The best order of 5 unequal inverse-square repellers in a linear harmonic trap

5 classical particles move on the x axis: 2 of kind A (charge q = 1, trap energy 0.5x²), 1 of kind B (charge q = 2, trap energy x²), 1 of kind C (charge q = 4, trap energy 2x²) and 1 of kind D (charge q = 6, trap energy 3x²). A pair at distance r adds qq′/r². Find the order in the ground state, and enclose its energy E₀.

Bounds, including the cost of other orders, are rounded outwards (lower ones down, upper ones up), and the closest rival's energy down and its slack up. Percentages come from the printed bounds.

Clusters first. Write each trap energy as kx²/2. The k total 14, so Lagrange's identity bounds the trap energy below by Σ_pairs kk′r²/28, and each pair can be minimized alone.
pair | number | energy | best r | minimum
AA | 1 | (1/28)r² + 1/r² | 2.3 | 0.3780
AB | 2 | (1/14)r² + 2/r² | 2.3 | 0.7559
AC | 2 | (1/7)r² + 4/r² | 2.3 | 1.5119
AD | 2 | (3/14)r² + 6/r² | 2.3 | 2.2678
BC | 1 | (2/7)r² + 8/r² | 2.3 | 3.0237
BD | 1 | (3/7)r² + 12/r² | 2.3 | 4.5356
CD | 1 | (6/7)r² + 24/r² | 2.3 | 9.0711
So E₀ ≥ 26.07. The sum of a triple's three such pair energies has the minimum (certified as below) ABA 2.204 (×1), ACA 3.761 (×1), ADA 5.292 (×1), ACB 5.963 (×2), ADB 8.278 (×2), ADC 14.175 (×2), BDC 19.153 (×1). Each pair lies in 3 triples, and dividing the total by 3 gives E₀ ≥ 29.08. The 5 clusters of 4, divided by 3, give 32.34.

In a fixed order each pair energy is convex in x′ − x, so it lies above its tangent at trial positions, a constant force 2qq′/r³. The particles then decouple. With G the net force on one from the others, minimizing kx²/2 − Gx gives E ≥ E_trial − Σ (kx − G)²/(2k) for that whole order. Take ABDCA at −3.1, −1.93, −0.33, 1.49, 2.95. For each later particle, a row gives the distance, the pair energy and the force on that particle.
A₁ | 1.17, 1.46103, 2.497 | 2.77, 0.78197, 0.565 | 4.59, 0.18986, 0.083 | 6.05, 0.02732, 0.009
B₂ | 1.6, 4.6875, 5.859 | 3.42, 0.68397, 0.4 | 4.88, 0.08398, 0.034
D₃ | 1.82, 7.2455, 7.962 | 3.28, 0.5577, 0.34
C₄ | 1.46, 1.87652, 2.571
particle | G | kx | slack
A₁ | −3.154 | −3.1 | 0.0015
B₂ | −3.796 | −3.86 | 0.0010
D₃ | −1.878 | −1.98 | 0.00087
C₄ | 5.874 | 5.96 | 0.00092
A₅ | 2.954 | 2.95 | 8.0×10⁻⁶
The rows' pair energies sum to 2.46018 + 5.45545 + 7.8032 + 1.87652, and the trap adds 17.64805. The minimum for ABDCA is therefore in [35.2391, 35.2435].

trial for ABDCA | lower | upper | gap/E₀
equal spacing 1.5 from −3.2, matched to the equilibrium | 23 | 37 | 40%
equilibrium rounded to 0.1 | 35.13 | 35.27 | 0.40%
equilibrium rounded to 0.01 | 35.2391 | 35.2435 | 0.012%
equilibrium rounded to 0.001 | 35.242889 | 35.242920 | 8.8×10⁻⁵%
Measured from the final upper bound, the cluster bounds leave 26%, 17% and 8.2%.

The closest rival, AADCB, taken at −3.12, −2.15, −0.71, 1.08, 2.6, has the unbalanced forces −0.058, 0.048, 0.105, −0.162, 0.077, so it can't go below its energy less its slack, 35.581 − 0.009 = 35.572. Certifying all 30 orders (up to reflection) at their equilibria, in interval arithmetic, took 0.05 s. The table has the lowest 14 and the highest two.
rank | order | spacings | E, at least
1 | ABDCA | 1.18, 1.60, 1.81, 1.46 | 35.242915
2 | AADCB | 0.98, 1.44, 1.78, 1.53 | 35.580
3 | AACDB | 0.96, 1.25, 1.78, 1.74 | 35.683
4 | ABCDA | 1.16, 1.40, 1.77, 1.67 | 35.804
5 | ACDAB | 1.46, 1.81, 1.35, 1.05 | 35.804
6 | ADCAB | 1.67, 1.77, 1.17, 1.03 | 36.44
7 | ACADB | 1.44, 1.14, 1.27, 1.73 | 36.44
8 | ACBDA | 1.44, 1.33, 1.48, 1.66 | 36.49
9 | AABDC | 0.94, 1.00, 1.51, 1.87 | 36.59
10 | ABDAC | 1.17, 1.59, 1.29, 1.18 | 36.73
11 | ADACB | 1.66, 1.26, 1.12, 1.50 | 36.83
12 | ABADC | 1.14, 0.96, 1.28, 1.87 | 36.84
13 | AADBC | 0.97, 1.43, 1.48, 1.37 | 36.84
14 | BADAC | 1.04, 1.34, 1.29, 1.18 | 37.30
29 | CAABD | 1.09, 0.70, 0.84, 1.43 | 41.49
30 | CBAAD | 1.31, 0.84, 0.69, 1.20 | 41.53
The first equilibrium's energy is at most 35.242916. So 35.242915 ≤ E₀ ≤ 35.242916, and the ground state is ABDCA. Any inequivalent order costs at least 0.33 more, about 0.94% of E₀.